An exciton in a polarizable monolayer in a magnetic field

The Rytova–Keldysh attraction with screening length r₀ = 0.5 is v = ∫₀^∞ e^(−t) dt/√(r² + 0.25t²). In excitonic units the relative motion in the continuum plane has H = −½∇² + V, with V = −v + 0.005r² for equal masses and zero pseudomomentum in a field B = 0.2. Enclose E, the lowest level with angular momentum m = 2.

Bounds are rounded outwards (lower ones down, upper ones up), and coefficients so as to lower each tangent and raise the parabola. Gaps and percentages come from the printed numbers.

On radial functions, with measure r dr, H = −½(d²/dr² + (1/r)d/dr) + 2/r² + V. Near 0, v ≈ 2 ln(0.5615/r) + 4r, and far out v ≈ 1/r − 0.25/r³. Since V ≥ −1/r, the Coulomb level with no nodes, n = 5/2, gives E ≥ −1²/(2·2.5²) = −2/25. V is convex in 1/r, so it lies above its tangent at r = 4.1, 0.2462 − 1.652/r. Hence E ≥ 0.2462 − 1.652²/(2·2.5²) ≥ 0.0278. V is concave in r², so it lies below the parabola −0.3137 + 0.009674r² that touches at r = 4.7. Its frequency is ω = √0.019348, so E ≤ −0.3137 + 3ω ≤ 0.1036.

The positive function ψ = r² (r + 29)^(81.2) exp(−3.1r) has
  Hψ/ψ = V − 4.805 + 0.75/r + 258.72/(r + 29) − 3256.12/(r + 29)².
Interval arithmetic shows that this exceeds 0.063 everywhere, so by Barta's theorem E does too.
Some values, each from the unrounded v:
r | r·v | V | tangent | parabola | Hψ/ψ
0.1 | 0.379 | −3.79 | −16.3 | −0.314 | 3.95
0.4 | 0.705 | −1.76 | −3.88 | −0.312 | 0.342
1 | 0.881 | −0.876 | −1.41 | −0.304 | 0.0749
2 | 0.955 | −0.457 | −0.580 | −0.275 | 0.0702
3 | 0.977 | −0.281 | −0.304 | −0.227 | 0.0696
4 | 0.986 | −0.167 | −0.167 | −0.159 | 0.0660
6 | 0.993 | 0.0144 | −0.0291 | 0.0346 | 0.0684
10 | 0.998 | 0.400 | 0.0810 | 0.654 | 0.163
20 | 0.999 | 1.95 | 0.164 | 3.56 | 1.11

Temple's E ≥ ⟨H⟩ − variance/(ρ − ⟨H⟩) needs a floor ρ under all but one level of m = 2. The tangent at r = 5.2, with n = 7/2, gives 0.4025 − 2.382²/(2·3.5²) ≥ 0.1709. Counting nodes in a staircase below V gives ρ = 0.289. The trial φ = r² (1 + 0.86r)exp(−0.86r) has Hφ = r² (2.2188 − 0.318028r)exp(−0.86r) + Vφ, so ⟨H⟩ ≈ 0.2219 − 0.2592 + 0.1095 = 0.0722, the first term being kinetic, with variance 0.00157. Subtracting 0.00157/0.217 gives E ≥ 0.0649.

Lehmann's and Ritz's bounds from r² (1 + αr)exp(−αr), with a geometric sequence of α chosen afresh in each row. The moments (uncertified) are Ritz's, and the variance is that of the mixture with the highest Temple bound. Gaps are relative to the last ⟨v⟩.
functions | first α | ratio | ⟨r⟩ | ⟨v⟩ | variance | lower | upper | gap/⟨v⟩ | seconds, given the α
1 | 0.86 | – | 4.39 | 0.259 | 0.0016 | 0.0649 | 0.0722 | 0.028 | 0.005
2 | 0.63 | 1.2 | 4.34 | 0.258 | 9.9e-4 | 0.0670 | 0.0700 | 0.012 | 0.01
3 | 1 | 1.3 | 4.31 | 0.259 | 2.9e-4 | 0.0679 | 0.0693 | 0.0054 | 0.01
5 | 0.9 | 1.2 | 4.28 | 0.259 | 1.0e-4 | 0.06853 | 0.06871 | 6.9e-4 | 0.02
8 | 0.6 | 1.2 | 4.28 | 0.259 | 3.4e-6 | 0.0686675 | 0.0686770 | 3.7e-5 | 0.02
12 | 0.5 | 1.2 | 4.28 | 0.259 | 8.2e-8 | 0.06867548 | 0.06867584 | 1.4e-6 | 0.02
17 | 0.3 | 1.2 | 4.28 | 0.259 | 2.0e-8 | 0.068675721 | 0.068675806 | 3.3e-7 | 0.03

So 0.068675721 ≤ E ≤ 0.068675806. Half of the variance comes from r < 8.2 with one function, and from r < 7.0 with 17. Relative to ⟨v⟩, the earlier lower bounds fall short of the best upper one by 57% (Coulomb), 16% (tangent) and 2.2% (Barta).

Some low levels:
m, level | tangent | parabola | lower | upper
0, 1 | −1.011 | −0.399 | −0.76096 | −0.76093
1, 1 | −0.1807 | −0.0594 | −0.14320 | −0.14319
0, 2 | −0.1807 | 0.1036 | −0.05813 | −0.05798
2, 1 | 0.0278 | 0.1036 | 0.06867 | 0.06868
1, 2 | 0.0278 | 0.2347 | 0.14084 | 0.14086
0, 3 | 0.0278 | 0.3542 | 0.21532 | 0.21581
So 2p lies at least 0.085 below 2s.